The vertical singlet–triplet gap of boroxine, by partitioning

Boroxine, B₃H₃O₃, is the planar ring O–BH–O–BH–O–BH, numbered 1 to 6 in that order. The ring atoms lie on a circle in the yz plane, with z pointing from its centre to O1 and numbers increasing from +z towards +y, and outside bonds are radial. Its bonds, and their symmetric copies, are O1–B2 = 1.37 and B–H = 1.19 Å. Ĥ is the Coulomb Hamiltonian of 6 π electrons (36 more are frozen) in 6 orbitals: π₁² π₂² π₃² of Hartree–Fock (RHF) in cc-pVDZ, and the 3 virtual π combinations closest to the STO-3G space. Its rounded integrals define a finite-basis problem, not the continuum one. Energies are in mEh, with totals counted from E(RHF) = −300.708 Eh. The Fock levels are π₁ −640, π₂ −544, π₃ −544, π₄ 231, π₅ 231 and π₆ 352. Percentages are uncertified weights of vectors in excitations i → a of the RHF determinant (only the largest are listed). The active orbitals are then relaxed to minimize the mean energy of the two states below (CASSCF), and keep their names.

Bound G = E(triplet) − E(singlet) between the lowest states of each spin in these orbitals (labels in C₂v), from growing sets of perturbatively selected configurations. Bounds are rounded outwards. Widths are taken from the printed bounds; other table entries, intermediate steps and diagnostics use unrounded values.

As an exception, the bounds on G come from the printed bounds on the two energies. The Ritz bound U is rounded up.

Each set starts from the heaviest configuration in its spin's lowest state, as found by an untimed diagonalization. The kept configurations give a Ritz bound U, with residual r. Replacing Ĥ's block among the others by anything smaller gives a lower bound, as a small Schur complement. Two choices are a flat floor q, and a scaled diagonal U + κ(D − U), with D each configuration's mean energy. The best q and κ are found from that whole block, and proved by Cholesky factorizations. For small r, the scaled bound is usually about U − e₂/κ, where e₂ = Σr²/(D − U) is the second-order correction.

The singlet (95 ¹A₁ states) starts from RHF's occupations. Its largest second-order terms are 5.94 (π₁ π₂ → π₄ π₆), 4.14 (π₂ π₃ → π₄ π₆) and 3.92 (π₂² → π₆²). With a residual norm of 226.75 and q = 424, the flat bound is 216.21 − √(207.79² + 226.75²) ≈ −91.4.
kept | ms | U | ‖r‖ | q | flat bound | e₂ | κ | scaled bound | state that limits κ
1 | 11 | 8.5 | 227 | 424 | −91.4 | 34.8 | 0.53 | −52.3 | 19% π₁ → π₅
3 | 9 | 3.0 | 216 | 425 | −94.5 | 32.1 | 0.53 | −55.6 | 19% π₁ → π₅
7 | 8 | −8.5 | 172 | 444 | −70.0 | 20.7 | 0.54 | −46.5 | 18% π₃² → π₅²
14 | 8 | −20.8 | 112 | 451 | −48.7 | 8.63 | 0.57 | −36.2 | 26% π₃² → π₅²
25 | 10 | −28.7 | 57.6 | 584 | −35.3 | 1.68 | 0.65 | −31.7 | 9.6% π₂² π₃ → π₅ π₆²
44 | 10 | −30.30 | 29.5 | 603 | −31.92 | 0.377 | 0.69 | −30.90 | 15% π₂² π₃ → π₅² π₆
With 25 kept, the scaled bound is 1.0 under the uncertified −30.699, and the flat one 4.6. Plain U − e₂ is no bound: with 1 kept it gives −26.3, above that −30.699.

The triplet (93 ³A₁ states) starts from π₃ → π₅. Left outside is a state that is 69% π₁ → π₅, too low for a useful κ. With a residual norm of 303.09 and q = 445, the flat bound is 456.44 − √(11.44² + 303.09²) ≈ 153.1.
kept | ms | U | ‖r‖ | q | flat bound | e₂ | κ | scaled bound | state that limits κ
1 | 4 | 467.9 | 303 | 445 | 153.1 | – | – | – | 69% π₁ → π₅
3 | 10 | 383.9 | 233 | 500 | 200.1 | 50.3 | 0.38 | 284.5 | 73% π₁ → π₅
8 | 8 | 369.3 | 221 | 681 | 251.2 | 34.6 | 0.53 | 307.3 | 36% π₁ π₃ → π₅ π₆
17 | 8 | 362.8 | 210 | 688 | 244.8 | 31.9 | 0.54 | 303.4 | 38% π₁ π₃ → π₅ π₆
25 | 9 | 349.0 | 167 | 699 | 270.2 | 17.5 | 0.63 | 319.9 | 43% π₂ → π₄
42 | 10 | 335.0 | 91.9 | 714 | 306.4 | 4.67 | 0.70 | 327.7 | 20% π₁² π₂ → π₄ π₅²
With 25 kept, the scaled bound is 10 under the uncertified 329.898, and the flat one 60. Plain U − e₂ is no bound: with 3 kept it gives 333.6, above that 329.898. Ignoring the signs outside the kept 25, as Gershgorin's discs do, would cut κ from 0.63 to 0.19.

Factorizations show that no other symmetry of either spin in this space falls below its bound. Row by row, with the better lower bound, G lies in [144.6, 520.2], [281.5, 439.5], [315.8, 415.8], [324.2, 399.0], [348.6, 380.7] and [358.00, 365.90]. The last is [9.74, 9.96] eV, with a width of 2.2% of the uncertified |G| = 360.6 mEh. In this space the singlet is lower, as row 1 is the first to show.